Building a superpotential for a Coulomb-plus-two-thirds-power potential for bottom–charm mesons, one function at a time

In the continuum in three dimensions, H = −0.4∇² + V(r), in GeV and GeV⁻¹, for a reduced mass of 1.25, with V(r) = −0.4/r + 0.4r^(2/3). Bound the lowest level E with ℓ = 2 and with ℓ = 4 by factorizing H. Errors are relative to the kinetic energy.

Bounds are rounded outwards (lower ones down, upper ones up). Errors come from the printed numbers, unless stated otherwise.

For ℓ = 2 and any φ(r), let A = d/dr − 3/r + φ. On reduced radial functions H = 0.4A†A + L, where L = V + 0.4(φ′ + 6φ/r − φ²), so E ≥ inf L (Barta), as A†A ≥ 0. If the solution of Au = 0 has a finite norm and energy, it gives the upper bound ⟨L⟩. Maximizing inf L is a convex problem. Of 28 candidate terms, each step adds the one that does best and can be rounded and proved in interval arithmetic, with near ties going to the shorter formula. A few of the others, picked by rank, are compared with it, using unrounded and uncertified optima. The tables give each step's bounds, L at a few radii, and the time to round and prove the lower bound. Errors are measured from the middle of the node count's interval.

1. Alone, a constant leaves an error of 17%. Using 1/(10 + r) instead would make it 1.5 times as large, and using e^(−0.1r) instead would make it 1.6 times as large. With φ = 0.9, L = 1.76/r − 0.324 + 0.4r^(2/3) ≥ 1.094, tightest at r ≈ 3.1. Here u = r³ exp(−0.9r).
2. Adding 1/(10 + r) removes 99% of the error. That gain would be 98% as large with e^(−0.2r), 94% with r e^(−0.1r) and under 1% with 1/r. With φ = 2.97 − 27.173/(10 + r), L = 6.728/r − 3.52836 + 0.4r^(2/3) − 65.2152/(r(10 + r)) + 64.563048/(10 + r) − 284.4795716/(10 + r)² ≥ 1.15711, tightest at r ≈ 2.6 and 4.7. Here u = r³ (10 + r)^(27.173) exp(−2.97r).
3. Adding r/(4 + r²) removes 76% of the error. That gain would be 67% as large with r/√(1 + r²), 40% with r^(1/3) and under 1% with 1/r. With φ = 3.011 − 28.227/(10 + r) + 0.1667r/(4 + r²), L = 6.8264/r − 3.6264484 + 0.4r^(2/3) − 67.7448/(r(10 + r)) + 67.9931976/(10 + r) + 0.46676/(4 + r²) − 0.40154696r/(4 + r²) − 307.4146116/(10 + r)² + 3.76435272r/((10 + r)(4 + r²)) − 0.144475556r²/(4 + r²)² ≥ 1.15754, tightest at r ≈ 0.89, 2.5 and 4.6.

A validated node count gives 1.157674971 < E < 1.157674973, with a kinetic energy near 0.368.
step | lower | error | upper | error | L(1) | L(2.4) | L(3.4) | L(4.6) | L(7) | time
1 | 1.094 | 17% | 1.178 | 5.5% | 1.836 | 1.126 | 1.098 | 1.165 | 1.391 | 10 ms
2 | 1.15711 | 0.15% | 1.1576791 | 0.0011% | 1.1893 | 1.15717 | 1.15731 | 1.15712 | 1.16195 | 60 ms
3 | 1.15754 | 0.037% | 1.15767549 | 0.00014% | 1.15762 | 1.15754 | 1.15764 | 1.15755 | 1.16157 | 0.1 s

Refitting without one term multiplies the final unrounded error by 320 (a constant), 97 (1/(10 + r)) and 4.2 (r/(4 + r²)). At step 3 the dual optimum (uncertified), the lowest-energy distribution that these terms can't rule out, puts probabilities 0.009, 0.494 and 0.497 at r ≈ 0.879, 2.52 and 4.56. Its ⟨r⟩ ≈ 3.52 and ⟨V⟩ ≈ 0.790 compare with the true 3.52 and 0.789.

For ℓ = 4, L = V + 0.4(φ′ + 10φ/r − φ²).

1. Alone, a constant leaves an error of 11%. Using 1/(20 + r) instead would make it 1.3 times as large, and using e^(−0.05r) instead would make it 1.4 times as large. With φ = 1, L = 3.6/r − 0.4 + 0.4r^(2/3) ≥ 1.488, tightest at r ≈ 4.8. Here u = r⁵ exp(−r).
2. Adding e^(−0.1r) removes 99% of the error. That gain would be 99.9% as large with r e^(−0.05r). With φ = 2.23 − 1.983e^(−0.1r), L = 8.52/r − 1.98916 + 0.4r^(2/3) − 7.932e^(−0.1r)/r + 3.616992e^(−0.1r) − 1.5729156e^(−0.2r) ≥ 1.53725, tightest at r ≈ 4.2 and 6.8. Here u = r⁵ exp(−2.23r − 19.83e^(−0.1r)).
3. Adding r e^(−0.25r²) removes 78% of the error. That gain would be 72% as large with r/√(4 + r²). With φ = 2.23 − 1.98486e^(−0.1r) − 0.0218r e^(−0.25r²), L = 8.52/r − 1.98916 + 0.4r^(2/3) − 7.93944e^(−0.1r)/r + 3.62038464e^(−0.1r) − 1.57586768784e^(−0.2r) − 0.09592e^(−0.25r²) + 0.0388912r e^(−0.25r²) + 0.00436r²e^(−0.25r²) − 0.0346159584r e^(−0.05r(2 + 5r)) − 0.000190096r²e^(−0.5r²) ≥ 1.53765, tightest at r ≈ 2.8, 4.4 and 6.6.

A validated node count gives 1.537763995 < E < 1.537763996, with a kinetic energy near 0.436.
step | lower | error | upper | error | L(2) | L(3.9) | L(5.1) | L(6.4) | L(9) | time
1 | 1.488 | 11% | 1.554 | 3.7% | 2.035 | 1.514 | 1.491 | 1.541 | 1.731 | 9 ms
2 | 1.53725 | 0.12% | 1.5377688 | 0.0011% | 1.5657 | 1.53737 | 1.53743 | 1.53730 | 1.54044 | 40 ms
3 | 1.53765 | 0.026% | 1.53776455 | 0.00013% | 1.54224 | 1.53770 | 1.53770 | 1.53766 | 1.54100 | 0.1 s

At step 3 the dual optimum (uncertified), the lowest-energy distribution that these terms can't rule out, puts probabilities 0.07, 0.53 and 0.40 at r ≈ 2.80, 4.39 and 6.55. Its ⟨r⟩ ≈ 5.14 and ⟨V⟩ ≈ 1.10 compare with the true 5.14 and 1.10.

These factorizations alone put the excitation energy between 0.37997 and 0.38023.